A one-dimensional complex A₂B with contact forces

The real line holds two bosons A of mass 1 and charge −1 and one particle B of mass 1 and charge 2. H = Σpᵢ²/2mᵢ + Σgᵢⱼδ(xᵢ − xⱼ) over three pairs (ħ = 1), with the charges' products g(AA) = 1 and g(AB) = −2. Is A₂B stable, and where is the bottom E of its spectrum?

Decimal bounds, including those on the margin of stability, are rounded outwards (lower ones down, upper ones up). Percentages come from the printed bounds.

A pair of reduced mass μ has the cusp exp(−κ|x|), with κ = −μg: κ(AA) = −1 × 1/2 = −1/2 and κ(AB) = 2 × 1/2 = 1. So AB is bound at −½ × 1 × 2 = −1.

Hall–Post: the internal kinetic energy is the sum of the pairs' relative ones with weights (mᵢ + mⱼ)/3, and each weight divides that pair's energy. Dropping the AA repulsion leaves E ≥ −2 × 1/(2/3) = −3.

Barta: E is at least the least Hψ/ψ of any positive ψ. The product ψ of the three cusps cancels every δ, and decays in each gap at the rate a = Σκ of the pairs spanning it. With vᵢ = −∂ᵢ ln ψ/mᵢ, the two orderings up to reflection have
ordering | a | v | Hψ/ψ = −Σ½mv² | probability
AAB | 1/2, 2 | −1/2, −3/2, 2 | −1/8 − 9/8 − 2 = −13/4 | 1/3
ABA | 1/2, 1/2 | −1/2, 0, 1/2 | −1/8 − 1/8 = −1/4 | 2/3
The least value, in AAB, proves E ≥ −13/4 = −3.2500. The probabilities go as 1/Πa, halved for ABA with no separate mirror image, and averaging gives E ≤ −5/4 = −1.2500.

The v need not be a gradient. Squaring ∂ᵢ + mᵢvᵢ proves E ≥ −max Σ½mv² whenever the separation speeds of two neighbours, before and after their exchange, add up to at least −2g: −2 for AA and 4 for AB. The optimum rounds to this, with v reversed and negated in mirror images.
ordering | v | Σ½mv²
AAB | −0.22, −1.22, 1.44 | 1.8052
ABA | −1.34, 0, 1.34 | 1.7956
In AAB, for instance, AA has 2 × (−1) = −2 and AB has 2.66 + 1.34 = 4 with ABA. Hence E ≥ −1.8052.

For an upper bound, let the rate in a gap depend freely on the two groups that it separates: a = 0.86 for A–AB and 1.8 for B–A₂.
ordering | probability | v | Σ½mv² | contacts Σga
AAB | 0.4886 | −0.86, −0.94, 1.8 | 2.432 | 0.86 − 3.6 = −2.74
ABA | 0.5114 | −0.86, 0, 0.86 | 0.7396 | −1.72 − 1.72 = −3.44
The unrounded entries give E ≤ −1.5315, and sums of 3, 8 and 24 such functions, with identical particles told apart and then symmetrized, give −1.5898, −1.6039 and −1.6053 (0.66 s).

Against E ≤ −1.6053, relative gaps are 87% for Hall–Post, 102% for Barta and 12% for the unrounded v, whose bound is −1.8019 (8 ms). Dropping the AA repulsion lowers that to −2.144. Uncertified, the optimum's multipliers (and the trial state) give probability 0.651 (0.540) to AAB and 0.349 (0.460) to ABA, while ⟨δ⟩ is 0.14 (0.36) for AA and 0.94 (0.89) for AB.

Thresholds are −1 for A + AB and 0 for B + A₂. So A₂B is stable, by at least 0.6053 and at most 0.8019, against A + AB.